Ground-state phase diagram of the Ising model on the hyperkagome lattice

The infinite hyperkagome lattice has sites (1,−1,−1), (2,0,−1), (−1,1,−1), (1,0,0), (0,1,0), (−1,2,0), (−1,−1,1), (0,0,1), (2,2,1), (0,−1,2), (2,1,2), (1,2,2), repeated with periods (4,0,0), (0,4,0) and (0,0,4), with metric R² = x² + y² + z². Each site has a spin σ = ±1, and H = Σ J σᵢσⱼ + Σ Y σᵢσⱼσₖσₗ, counting each pair once, with couplings labelled by symmetry class. Y acts on every image of the tetrahedron (1,0,0), (0,1,0), (−1,−1,1), (0,0,1) (2 per site).

class | R² | example | pairs per site
1 | 2 | (1,0,0) to (0,1,0) | 2
2 | 6 | (2,0,−1) to (0,1,0) | 2

Bound the ground-state energy per site, E₀, for all real J₁, J₂ and Y.

With spatial averages C = ⟨σᵢσⱼ⟩ and U = ⟨σᵢσⱼσₖσₗ⟩, the energy per site is E = 2J₁C₁ + 2J₂C₂ + 2YU. An inequality that holds in every state of a small cluster can be averaged over all the cluster's symmetry images. That makes it a linear constraint on these moments in any configuration, periodic or not. Below, a, b, c, … are the values on a cluster's sites, in order, and brackets give the classes of their pairs.

On the triangle a (2,0,−1), b (1,0,0), c (0,1,0) [ab, bc in class 1; ac in 2], ⟨(a−b+c)²⟩ = 3 − 4C₁ + 2C₂ ≥ 1, as the sum is odd, so L₁ = 1 − 2C₁ + C₂ ≥ 0.
On the sites of L₁, (a+b+c)² ≥ 1 gives L₂ = 1 + 2C₁ + C₂ ≥ 0.
On the equilateral triangle a (1,0,0), b (0,1,0), c (0,0,1) [all pairs in class 1], (a+b+c)² ≥ 1 gives L₃ = 1 + 3C₁ ≥ 0.
On the tetrahedron a (1,0,0), b (0,1,0), c (−1,−1,1), d (0,0,1), add these lines, whose means follow the arrows:
  −(ab + cd) → −2C₁
  abcd → U
Over 2⁴ states the least sum is −1, so L₄ = 1 − 2C₁ + U ≥ 0.
On the sites of L₄, add:
  −ad → −C₁
  −bc → −C₂
  abcd → U
Over 2⁴ states the least sum is −1, so L₅ = 1 − C₁ − C₂ + U ≥ 0.
On the sites of L₄, add:
  −ad → −C₁
  bc → C₂
  −abcd → −U
Over 2⁴ states the least sum is −1, so L₆ = 1 − C₁ + C₂ − U ≥ 0.
On the sites of L₄, add:
  ad → C₁
  −bc → −C₂
  −abcd → −U
Over 2⁴ states the least sum is −1, so L₇ = 1 + C₁ − C₂ − U ≥ 0.
On the sites of L₄, add:
  ad → C₁
  bc → C₂
  abcd → U
Over 2⁴ states the least sum is −1, so L₈ = 1 + C₁ + C₂ + U ≥ 0.
On the sites of L₄, add:
  ab + cd → 2C₁
  abcd → U
Over 2⁴ states the least sum is −1, so L₉ = 1 + 2C₁ + U ≥ 0.

These enclose a polytope with 7 vertices. As E is linear, its least value at a vertex bounds E₀ from below.

vertex | k with Lₖ = 0 | C₁ | C₂ | U | E
I | 1, 4, 5, 6, 7 | 1 | 1 | 1 | 2J₁ + 2J₂ + 2Y
II | 4, 5, 8, 9 | 0 | 0 | −1 | −2Y
III | 1, 2, 6, 8 | 0 | −1 | 0 | −2J₂
IV | 3, 5, 7, 9 | −1/3 | 1 | −1/3 | (6J₂ − 2J₁ − 2Y)/3
V | 2, 3, 6, 7 | −1/3 | −1/3 | 1 | (6Y − 2J₁ − 2J₂)/3
VI | 2, 3, 8, 9 | −1/3 | −1/3 | −1/3 | (−2J₁ − 2J₂ − 2Y)/3
VII | 1, 4, 8 | 1/5 | −3/5 | −3/5 | (2J₁ − 6J₂ − 6Y)/5

Periodic structures realize these:
I: σ = +1 everywhere.
II: σ = −1 only where x − y + z ≡ 3 mod 4 (12-site cell).
III: σ = −1 only at (1,0,0), (0,1,0), (0,0,1), (2,2,1), (2,1,2), (1,2,2), with periods (4,0,0), (0,4,0), (0,0,4) (12-site cell).
IV: σ = +1 only where 2x + z ≡ 0, 3 mod 4 (12-site cell).
V: σ = −1 only where z ≡ 0 mod 2 (12-site cell).
VI: σ = −1 only where 2x + z ≡ 0, 1 mod 4 (12-site cell).

No structure was found for VII, so the bounds do not meet everywhere. At J₁ = 0, J₂ = 1, Y = 1, for example, VII and II give −12/5 ≤ E₀ ≤ −2, a gap of 6.7% of the range of the realized vertices' energies, −2 to 4. A structure found away from the vertices narrows this gap. A realized vertex is a ground state wherever no adjacent vertex (in brackets) is lower:
I: J₁ + J₂ + 2Y ≤ 0 (II), J₁ + 2J₂ + Y ≤ 0 (III), J₁ + Y ≤ 0 (IV), J₁ + J₂ ≤ 0 (V), J₁ + 2J₂ + 2Y ≤ 0 (VII).
II: J₁ + J₂ + 2Y ≥ 0 (I), 3J₂ + 2Y ≥ J₁ (IV), 2Y ≥ J₁ + J₂ (VI), J₁ + 2Y ≥ 3J₂ (VII).
III: J₁ + 2J₂ + Y ≥ 0 (I), 2J₂ + 3Y ≥ J₁ (V), 2J₂ ≥ J₁ + Y (VI), J₁ + 2J₂ ≥ 3Y (VII).
IV: J₁ + Y ≥ 0 (I), J₁ ≥ 3J₂ + 2Y (II), Y ≥ J₂ (V), J₂ ≤ 0 (VI).
V: J₁ + J₂ ≥ 0 (I), J₁ ≥ 2J₂ + 3Y (III), J₂ ≥ Y (IV), Y ≤ 0 (VI).
VI: J₁ + J₂ ≥ 2Y (II), J₁ + Y ≥ 2J₂ (III), J₂ ≥ 0 (IV), Y ≥ 0 (V).

The last table starts from the box in which each moment has its own range, and admits the Lₖ by cluster size. It counts the region's vertices and those that a structure realizes. The searches whose results were kept took 0.8 s.

inequalities | vertices | realized | relative volume
none | 8 | 1 | 5.96
up to 3 sites | 8 | 2 | 2.32
up to 4 sites | 7 | 6 | 1.00